The best order of 7 unequal inverse-square repellers in a linear harmonic trap

7 classical particles move on the x axis: 5 of kind A (charge q = 2, trap energy x²) and 2 of kind B (charge q = 3, trap energy 1.5x²). A pair at distance r adds qq′/r². Find the order in the ground state, and enclose its energy E₀.

Bounds, including the cost of other orders, are rounded outwards (lower ones down, upper ones up), and the closest rival's energy down and its slack up. Percentages come from the printed bounds.

Clusters first. Write each trap energy as kx²/2. The k total 16, so Lagrange's identity bounds the trap energy below by Σ_pairs kk′r²/32, and each pair can be minimized alone.
pair | number | energy | best r | minimum
AA | 10 | (1/8)r² + 4/r² | 2.378 | 1.4142
AB | 10 | (3/16)r² + 6/r² | 2.378 | 2.1213
BB | 1 | (9/32)r² + 9/r² | 2.378 | 3.1820
So E₀ ≥ 38.53. The sum of a triple's three such pair energies has the minimum (certified as below) AAA 5.196 (×10), ABA 6.745 (×20), ABB 8.952 (×5). Each pair lies in 5 triples, and dividing the total by 5 gives E₀ ≥ 46.32. The 35 clusters of 4, divided by 10, give 53.32. The 21 clusters of 5, divided by 10, give 59.50.

In a fixed order each pair energy is convex in x′ − x, so it lies above its tangent at trial positions, a constant force 2qq′/r³. The particles then decouple. With G the net force on one from the others, minimizing kx²/2 − Gx gives E ≥ E_trial − Σ (kx − G)²/(2k) for that whole order. Take AAABBAA at −3.366, −2.223, −1.221, −0.153, 1.033, 2.167, 3.322. For each later particle, a row gives the distance, the pair energy and the force on that particle.
A₁ | 1.143, 3.061735, 5.357 | 2.145, 0.869371, 0.811 | 3.213, 0.581206, 0.362 | 4.399, 0.310058, 0.141 | 5.533, 0.130659, 0.047 | 6.688, 0.089427, 0.027
A₂ | 1.002, 3.984048, 7.952 | 2.07, 1.400266, 1.353 | 3.256, 0.565956, 0.348 | 4.39, 0.207554, 0.095 | 5.545, 0.130094, 0.047
A₃ | 1.068, 5.260279, 9.851 | 2.254, 1.180982, 1.048 | 3.388, 0.348476, 0.206 | 4.543, 0.193809, 0.085
B₄ | 1.186, 6.398426, 10.79 | 2.32, 1.114744, 0.961 | 3.475, 0.496869, 0.286
B₅ | 1.134, 4.665789, 8.229 | 2.289, 1.145143, 1.001
A₆ | 1.155, 2.998445, 5.192
particle | G | kx | slack
A₁ | −6.745 | −6.732 | 4.2×10⁻⁵
A₂ | −4.438 | −4.446 | 1.6×10⁻⁵
A₃ | −2.427 | −2.442 | 5.6×10⁻⁵
B₄ | −0.471 | −0.459 | 2.4×10⁻⁵
B₅ | 3.097 | 3.099 | 6.7×10⁻⁷
A₆ | 4.346 | 4.334 | 3.6×10⁻⁵
A₇ | 6.638 | 6.644 | 9.0×10⁻⁶
The rows' pair energies sum to 5.042456 + 6.287918 + 6.983546 + 8.010039 + 5.810932 + 2.998445, and the trap adds 35.129846. The minimum for AAABBAA is therefore in [70.2629, 70.2632].

trial for AAABBAA | lower | upper | gap/E₀
equal spacing 1.1 from −3.4, matched to the equilibrium | 63.8 | 70.7 | 9.8%
equilibrium rounded to 0.1 | 65.6 | 70.5 | 7.0%
equilibrium rounded to 0.01 | 70.217 | 70.265 | 0.068%
equilibrium rounded to 0.001 | 70.26299 | 70.26319 | 0.00028%
Measured from the final upper bound, the cluster bounds leave 45%, 34%, 24% and 15%.

The closest rival, AABABAA, taken at −3.34, −2.19, −1.06, 0, 1.06, 2.19, 3.34, has the unbalanced forces −0.022, 0.07, 0.054, 0, −0.054, −0.07, 0.022, so it can't go below its energy less its slack, 70.412 − 0.004 = 70.408. Certifying all 12 orders (up to reflection) at their equilibria, in interval arithmetic, took 0.02 s.
rank | order | spacings | E, at least
1 | AAABBAA | 1.14, 1.00, 1.07, 1.19, 1.13, 1.15 | 70.26317
2 | AABABAA | 1.15, 1.13, 1.06, 1.06, 1.13, 1.15 | 70.412
3 | AAABABA | 1.14, 1.00, 1.06, 1.06, 1.10, 1.30 | 70.768
4 | AAAABBA | 1.14, 0.99, 0.94, 1.05, 1.23, 1.30 | 70.932
5 | AABAABA | 1.15, 1.13, 1.05, 0.94, 1.09, 1.29 | 70.983
6 | ABAAABA | 1.29, 1.09, 0.93, 0.93, 1.09, 1.29 | 71.57
7 | AAABAAB | 1.14, 1.00, 1.06, 1.05, 0.97, 1.19 | 71.82
8 | AAAABAB | 1.14, 0.99, 0.94, 1.04, 1.09, 1.20 | 71.92
9 | AABAAAB | 1.15, 1.12, 1.05, 0.93, 0.96, 1.19 | 72.05
10 | AAAAABB | 1.13, 0.99, 0.93, 0.92, 1.06, 1.34 | 72.40
11 | ABAAAAB | 1.29, 1.08, 0.93, 0.92, 0.96, 1.19 | 72.65
12 | BAAAAAB | 1.19, 0.96, 0.92, 0.92, 0.96, 1.19 | 73.74
The first equilibrium's energy is at most 70.26318. So 70.26317 ≤ E₀ ≤ 70.26318, and the ground state is AAABBAA. Any inequivalent order costs at least 0.14 more, about 0.20% of E₀.